The one-dimensional exponential model of [He–H–H–H]³⁺

Two electrons on a continuous line repel by w(r) = exp(−r/3), in atomic units. Fixed nuclei of charges 2, 1, 1 and 1 at x = −3.75, −1.25, 1.75 and 3.75 attract each with v(x) = −2 exp(−|x + 3.75|/3) − exp(−|x + 1.25|/3) − exp(−|x − 1.75|/3) − exp(−|x − 3.75|/3). E is the lowest singlet. Nuclear repulsion is not included.

Bounds, including those on v, orbital energies and Onsager's cost, are rounded outwards (lower ones down, upper ones up). Gaps and the percentage recovered come from the printed numbers.

Cutting the line at ±10 with Neumann conditions can only lower E, and v ≥ −0.334 outside. With one or two electrons out there, their repulsion dropped and the rest bounded as below, the energy is at least −2.274 − 0.334 = −2.608 or −2 × 0.334 = −0.668. So a lower bound for |x| < 10 holds on the whole line, up to −2.608.

At the nuclei, v(−3.75) = −2 − exp(−5/6) − exp(−11/6) − exp(−2.5) = −2.677, v(−1.25) = −2 exp(−5/6) − 1 − exp(−1) − exp(−5/3) = −2.426, v(1.75) = −2 exp(−11/6) − exp(−1) − 1 − exp(−2/3) = −2.201 and v(3.75) = −2 exp(−2.5) − exp(−5/3) − exp(−2/3) − 1 = −1.866. Inside the cuts, orbitals 1 to 5 have energies of at least −2.274, −1.995, −1.785, −1.461, −1.197. Dropping w gives E ≥ −2 × 2.274 = −4.548.

Onsager: w is positive definite, so the two electrons with countercharges 0.7, 0.7, 0.4 and 0.1 at −3.75, −1.25, 1.75 and 3.75 have energy ≥ 0, self-terms included. In place of their repulsion, v becomes −1.3 exp(−|x + 3.75|/3) − 0.3 exp(−|x + 1.25|/3) − 0.6 exp(−|x − 1.75|/3) − 0.9 exp(−|x − 3.75|/3), at a cost of ½(2 + 0.7² + 0.7² + 0.4² + 0.1²)w(0) + 0.04w(2) + 0.49w(2.5) + 0.28w(3) + 0.07w(5) + 0.28w(5.5) + 0.07w(7.5) ≤ 1.976. The new levels inside the cuts give E ≥ −2 × 1.264 − 1.976 = −4.504, recovering 8% of w's effect (about 0.541).

A preliminary trial state gives E ≤ −4. Bazley's inequality w ≥ P[P(w + c)⁻¹P]⁻¹P − c holds for any projection P and shift c > 0. If P keeps the orbital products with energy under the cutoff −4 + c, all others stay at or above −4, and a finite matrix gives the bound. For the orbitals (1,1) alone, ⟨w⟩ ≈ 0.663 would become 1/0.8898 − 0.5 ≈ 0.624 at c = 0.5. The cutoff −3.5 keeps seven singlets and gives −4.008. The best trial state's main configurations in the first eight orbitals have these uncertified weights.
orbitals | energy | in that matrix's lowest state | in the best trial state
(1,1) | −2 × 2.274 = −4.548 | 0.4968 | 0.4931
(1,2) | −2.274 − 1.995 = −4.269 | 0.2729 | 0.2748
(1,3) | −2.274 − 1.785 = −4.059 | 0.1538 | 0.1540
(2,2) | −2 × 1.995 = −3.990 | 0.0751 | 0.0753
(2,3) | −1.995 − 1.785 = −3.780 | 0.0013 | 0.0013
(1,5) | −2.274 − 1.197 = −3.471 | left out | 0.0008
(2,4) | −1.995 − 1.461 = −3.456 | left out | 0.0004
all others | – | 0.0001 | 0.0003

Rayleigh–Ritz with walls at ±10 gives upper bounds, and gaps are relative to w's effect, 0.541.
c | cutoff | Neumann states | lower | upper | gap | time
0.5 | −3.5 | 7 | −4.0072 | −4.0056 | 0.30% | 20 ms
1.5 | −2.5 | 21 | −4.00692 | −4.00677 | 0.028% | 20 ms
3 | −1 | 67 | −4.006874 | −4.006826 | 0.0089% | 30 ms
10 | 6 | 303 | −4.0068555 | −4.0068503 | 0.00096% | 90 ms
Neumann cuts at ±5 give −4.085 inside and −4.080 outside, and walls there give −3.937. Neumann cuts at ±7 give −4.008 inside and −3.180 outside, and walls there give −4.006. Altogether −4.0068555 ≤ E ≤ −4.0068503.

Moving the four nuclei gives:
spacings | nuclear repulsion | that plus E
1.5, 2, 1 | 3.8800 | [−1.16077, −1.16076]
2, 2.5, 1.5 | 3.0485 | [−1.41379, −1.41377]
2.5, 3, 2 | 2.42329807 | [−1.5835575, −1.5835522]
3, 3.5, 2.5 | 1.9458 | [−1.70482, −1.70481]
4, 4.5, 3.5 | 1.2855 | [−1.86046, −1.86045]
The total falls at each step outwards.